From DQG towards DQG+T1+T2, one inequality at a time: the cyanomethyl radical (H₂CCN) with C2–N at 1.4 Å, (9e, 8o)

The model geometry is planar C2v, with these bond lengths in Å: C1–C2 1.39; C2–N 1.17; C1–H1, C1–H2 1.09. Angles: C1–C2–N 180°, H1–C1–C2 120°. From there C2–N is set to 1.4 Å, the pieces moving rigidly. H is the Coulomb Hamiltonian of 9 electrons in the 8 natural orbitals of a ²B₁ CASSCF/cc-pVDZ solution, with 6 inner orbitals (5 a₁, 1 b₂) kept full. This finite model is defined by its integrals in double precision, and its lower bounds say nothing about the continuum.

Orbitals (C2v labels; main atomic weights):
1 (a₁): on N; N 2s 86%, C2 2p 8%
2 (a₁): σ(C2–N); N 2p 57%, C2 2p 23%
3 (b₁): π(C1–C2, C2–N); C2 2p 49%, N 2p 32%
4 (b₂): in-plane π(C2–N); N 2p 56%, C2 2p 43%
5 (b₁): nonbonding π; C1 2p 58%, N 2p 41%
6 (b₂): in-plane π*(C2–N); C2 2p 53%, N 2p 44%
7 (b₁): π*(C1–C2, C2–N); C2 2p 50%, N 2p 28%
8 (a₁): σ*(C2–N); N 2p 37%, C2 2s 32%, C2 2p 17%

The determinant Φ with occupations |22221000⟩ and unpaired spins up lies at −131.1966 hartree. E is H's lowest doublet eigenvalue, in millihartree (mEh) from there, and −E will be called the correlation energy. Starting from the DQG lower bound, how much does each short violated inequality of type T1 or T2 buy?

Energy bounds are rounded outwards (lower ones down, upper ones up). The gaps and percentages that follow come from the printed numbers.

⟨H⟩ is linear in the one- and two-electron density matrices (the moments), so its minimum under conditions that every state obeys is a lower bound, here certified in interval arithmetic. The minimizing moments are called the optimum. With annihilators a, occupations n = a†a and their total N, ⟨B†B⟩ ≥ 0 for any linear combination B of monomials aa (D), a†a† (Q) or a†a (G). For aaa (T1) or a†aa (T2), the three-electron terms cancel in ⟨B†B + BB†⟩ ≥ 0. With S_z = S = 1/2, the sum rules are ⟨X(N↑ − 5)⟩ = ⟨X(N↓ − 4)⟩ = ⟨XS₊⟩ = 0 for X = 1 or a†a.

Full CI (602 ²B₁ functions) gives a state Ψ with the leading weights |22221000⟩ 0.849, |22121010⟩ 0.042, |22201200⟩ 0.028, |22021020⟩ 0.013, |22111110⟩ 0.013, |21211101⟩ 0.012 and occupations 1.993, 1.961, 1.893, 1.889, 1.004, 0.114, 0.107, 0.040. Ψ proves E ≤ −180.812 and is numerically exact, so a lower bound's gap to that is its own slack. DQG gives E ≥ −198.73, a gap of 9.9% of the correlation energy, and DQG+T1+T2 gives E ≥ −182.496 (0.93%, in 6.7 s). Each step below finds a few monomials that expose a violation in the last optimum, imposes the condition on all their combinations (a small block of its matrix), and minimizes again. Progress is given as a share of the way from DQG to DQG+T1+T2. Moments are uncertified, and those of the DQG optimum include the occupations 1.984, 1.953, 1.883, 1.866, 1.016, 0.138, 0.114, 0.046.

Step 1. The optimum violates T1 on orbitals 3 [π(C1–C2, C2–N)], 5 [nonbonding π] and 7 [π*(C1–C2, C2–N)]. For B = a₇↓a₅↓a₃↓ (braces are anticommutators), {B†, B} = n₃↓n₅↓n₇↓ + (1−n₃↓)(1−n₅↓)(1−n₇↓) = 1 − n₃↓ − n₅↓ − n₇↓ + n₃↓n₅↓ + n₃↓n₇↓ + n₅↓n₇↓ has the mean 0.003 in Ψ, but −0.005 in that optimum. Then E ≥ −198.62, up by 0.11, and 0.7% of the way.

Step 2. The optimum violates T2 on orbitals 2 [σ(C2–N)], 5 [nonbonding π] and 8 [σ*(C2–N)]. Take B₁ = a†₅↑a₂↓a₂↑ and B₂ = a†₅↓a₈↓a₂↓.
rounded mean of | Ψ | after step 1
{B₁†, B₁} = n₂↑n₂↓(1−n₅↑) + (1−n₂↑)(1−n₂↓)n₅↑ = n₅↑ + n₂↑n₂↓ − n₂↑n₅↑ − n₂↓n₅↑ | 0.044 | 0.048
{B₂†, B₂} = n₂↓(1−n₅↓)n₈↓ + (1−n₂↓)n₅↓(1−n₈↓) | 0.004 | −0.001
{B₁†, B₂} = −[n₂↓ + (1−n₂↓)]a†₂↑a†₅↓a₈↓a₅↑ = −a†₂↑a†₅↓a₈↓a₅↑ | 0.008 | 0.012
The last column's −0.001 for B₂ is already impossible, and the cross term makes it worse. For B = B₁ − 3B₂, ⟨B†B + BB†⟩ = 0.048 − 9×0.001 − 6×0.012 = −0.033, against 0.032 in Ψ. Then E ≥ −198.58, up by 0.04, and 0.9% of the way.

Step 3. The optimum violates T2 on orbitals 3 [π(C1–C2, C2–N)], 4 [in-plane π(C2–N)], 5 [nonbonding π], 6 [in-plane π*(C2–N)] and 7 [π*(C1–C2, C2–N)]. Take B₁ = a†₆↓a₅↑a₃↑ and B₂ = a†₄↓a₇↑a₅↑.
rounded mean of | Ψ | after step 2
{B₁†, B₁} = n₃↑n₅↑(1−n₆↓) + (1−n₃↑)(1−n₅↑)n₆↓ = n₆↓ + n₃↑n₅↑ − n₃↑n₆↓ − n₅↑n₆↓ | 0.8834 | 0.8786
{B₂†, B₂} = (1−n₄↓)n₅↑n₇↑ + n₄↓(1−n₅↑)(1−n₇↑) | 0.0083 | 0.0034
{B₁†, B₂} = −[n₅↑ + (1−n₅↑)]a†₃↑a†₄↓a₇↑a₆↓ = −a†₃↑a†₄↓a₇↑a₆↓ | −0.0674 | −0.0765
In the last column the cross term's size exceeds the Cauchy–Schwarz limit √(0.8786×0.0034) = 0.0547. For B = B₁ + 8B₂, ⟨B†B + BB†⟩ = 0.8786 + 64×0.0034 − 16×0.0765 = −0.1278, against 0.3362 in Ψ. Then E ≥ −198.56, up by 0.02, and 1.0% of the way.

Step 4. The optimum violates T2 on orbitals 3 [π(C1–C2, C2–N)], 4 [in-plane π(C2–N)], 5 [nonbonding π], 6 [in-plane π*(C2–N)] and 7 [π*(C1–C2, C2–N)]. Take B₁ = a†₄↑a₇↓a₇↑, B₂ = a†₆↑a₇↑a₅↓ and B₃ = a†₄↑a₇↑a₃↓.
rounded mean of | Ψ | after step 3
{B₁†, B₁} = (1−n₄↑)n₇↑n₇↓ + n₄↑(1−n₇↑)(1−n₇↓) = n₄↑ − n₄↑n₇↑ − n₄↑n₇↓ + n₇↑n₇↓ | 0.8729 | 0.8660
{B₂†, B₂} = n₅↓(1−n₆↑)n₇↑ + (1−n₅↓)n₆↑(1−n₇↑) | 0.0734 | 0.0657
{B₃†, B₃} = n₃↓(1−n₄↑)n₇↑ + (1−n₃↓)n₄↑(1−n₇↑) | 0.0169 | 0.0071
{B₁†, B₂} = [n₇↑ + (1−n₇↑)]a†₆↑a†₇↓a₅↓a₄↑ = a†₆↑a†₇↓a₅↓a₄↑ | −0.0038 | −0.0040
{B₁†, B₃} = −[(1−n₄↑)n₇↑ − n₄↑(1−n₇↑)]a†₇↓a₃↓ = (n₄↑ − n₇↑)a†₇↓a₃↓ | −0.0769 | −0.0815
{B₂†, B₃} = [n₇↑ + (1−n₇↑)]a†₄↑a†₅↓a₆↑a₃↓ = a†₄↑a†₅↓a₆↑a₃↓ | −0.0143 | −0.0170
For B = B₁ + 2B₂ + 7B₃, the last column gives ⟨B†B + BB†⟩ = 0.8660 + 4×0.0657 + 49×0.0071 − 4×0.0040 − 14×0.0815 − 28×0.0170 = −0.1563, against 0.5024 in Ψ. Then E ≥ −198.52, up by 0.04, and 1.3% of the way.

Step 5. The optimum violates T2 on orbitals 2 [σ(C2–N)], 5 [nonbonding π] and 8 [σ*(C2–N)]. For B = a†₅↑a₈↑a₂↑, {B†, B} = n₂↑(1−n₅↑)n₈↑ + (1−n₂↑)n₅↑(1−n₈↑) = n₅↑ − n₂↑n₅↑ + n₂↑n₈↑ − n₅↑n₈↑ has the mean 0.0039 in Ψ, but −0.0015 in that optimum. Then E ≥ −198.52, with no visible gain.

Step 6. The optimum violates T1 on orbitals 2 [σ(C2–N)], 5 [nonbonding π] and 8 [σ*(C2–N)]. Take B₁ = a₅↓a₂↓a₂↑ and B₂ = a₈↓a₅↑a₂↓.
rounded mean of | Ψ | after step 5
{B₁†, B₁} = n₂↑n₂↓n₅↓ + (1−n₂↑)(1−n₂↓)(1−n₅↓) = 1 − n₂↑ − n₂↓ − n₅↓ + n₂↑n₂↓ + n₂↑n₅↓ + n₂↓n₅↓ | 0.0472 | 0.0616
{B₂†, B₂} = n₂↓n₅↑n₈↓ + (1−n₂↓)(1−n₅↑)(1−n₈↓) | 0.0036 | −0.0006
{B₁†, B₂} = −[n₂↓ + (1−n₂↓)]a†₂↑a†₅↓a₈↓a₅↑ = −a†₂↑a†₅↓a₈↓a₅↑ | 0.0082 | 0.0111
The last column's −0.0006 for B₂ is already impossible, and the cross term makes it worse. For B = B₁ − 4B₂, ⟨B†B + BB†⟩ = 0.0616 − 16×0.0006 − 8×0.0111 = −0.0368, against 0.0392 in Ψ. Then E ≥ −198.49, up by 0.03, and 1.5% of the way.

Step 7. The optimum violates T1 on orbitals 3 [π(C1–C2, C2–N)], 5 [nonbonding π] and 7 [π*(C1–C2, C2–N)]. Take B₁ = a₇↓a₇↑a₅↓ and B₂ = a₇↓a₅↑a₃↓.
rounded mean of | Ψ | after step 6
{B₁†, B₁} = n₅↓n₇↑n₇↓ + (1−n₅↓)(1−n₇↑)(1−n₇↓) = 1 − n₅↓ − n₇↑ − n₇↓ + n₅↓n₇↑ + n₅↓n₇↓ + n₇↑n₇↓ | 0.8992 | 0.8926
{B₂†, B₂} = n₃↓n₅↑n₇↓ + (1−n₃↓)(1−n₅↑)(1−n₇↓) | 0.0339 | 0.0334
{B₁†, B₂} = [n₇↓ + (1−n₇↓)]a†₅↓a†₇↑a₅↑a₃↓ = a†₅↓a†₇↑a₅↑a₃↓ | −0.1658 | −0.1775
In the last column the cross term's size exceeds the Cauchy–Schwarz limit √(0.8926×0.0334) = 0.1727. For B = B₁ + 5B₂, ⟨B†B + BB†⟩ = 0.8926 + 25×0.0334 − 10×0.1775 = −0.0474, against 0.0887 in Ψ. Then E ≥ −198.48, up by 0.01, and 1.5% of the way.

Step 8. The optimum violates T1 on orbitals 3 [π(C1–C2, C2–N)], 4 [in-plane π(C2–N)], 5 [nonbonding π] and 6 [in-plane π*(C2–N)]. Take B₁ = a₆↓a₅↑a₃↓, B₂ = a₆↑a₅↓a₃↓ and B₃ = a₅↓a₅↑a₄↓.
rounded mean of | Ψ | after step 7
{B₁†, B₁} = n₃↓n₅↑n₆↓ + (1−n₃↓)(1−n₅↑)(1−n₆↓) = 1 − n₃↓ − n₅↑ − n₆↓ + n₃↓n₅↑ + n₃↓n₆↓ + n₅↑n₆↓ | 0.0713 | 0.0776
{B₂†, B₂} = n₃↓n₅↓n₆↑ + (1−n₃↓)(1−n₅↓)(1−n₆↑) | 0.0307 | 0.0316
{B₃†, B₃} = n₄↓n₅↑n₅↓ + (1−n₄↓)(1−n₅↑)(1−n₅↓) | 0.0091 | 0.0128
{B₁†, B₂} = [n₃↓ + (1−n₃↓)]a†₅↑a†₆↓a₆↑a₅↓ = a†₅↑a†₆↓a₆↑a₅↓ | −0.0019 | −0.0057
{B₁†, B₃} = [n₅↑ + (1−n₅↑)]a†₃↓a†₆↓a₅↓a₄↓ = a†₃↓a†₆↓a₅↓a₄↓ | −0.0212 | −0.0275
{B₂†, B₃} = −[n₅↓ + (1−n₅↓)]a†₃↓a†₆↑a₅↑a₄↓ = −a†₃↓a†₆↑a₅↑a₄↓ | 0.0011 | 0.0172
For B = B₁ − B₂ + 3B₃, the last column gives ⟨B†B + BB†⟩ = 0.0776 + 0.0316 + 9×0.0128 + 2×0.0057 − 6×0.0275 − 6×0.0172 = −0.0324, against 0.0539 in Ψ. Then E ≥ −198.47, up by 0.01, and 1.6% of the way.

Some later steps, taken in the same way:
step | type | the block's lowest eigenvalue | E ≥ | of the way | gap over −E
10 | T2 | −0.0014 | −198.39 | 2.1% | 9.7%
15 | T2 | −0.0013 | −198.27 | 2.8% | 9.7%
20 | T2 | −0.0021 | −198.21 | 3.2% | 9.6%
30 | T2 | −0.00083 | −198.06 | 4.1% | 9.5%
40 | T1 | −0.0014 | −197.84 | 5.5% | 9.4%

At step 10, withdrawing the block of step 1, 2, 3, 4, 5, 6, 7 or 8 would cost 0.09, under 0.01, under 0.01, 0.03, under 0.01, 0.04, 0.01 or 0.01 mEh. After step 40, the whole matrices still have an eigenvalue of −0.011 in T1 and −0.018 in T2.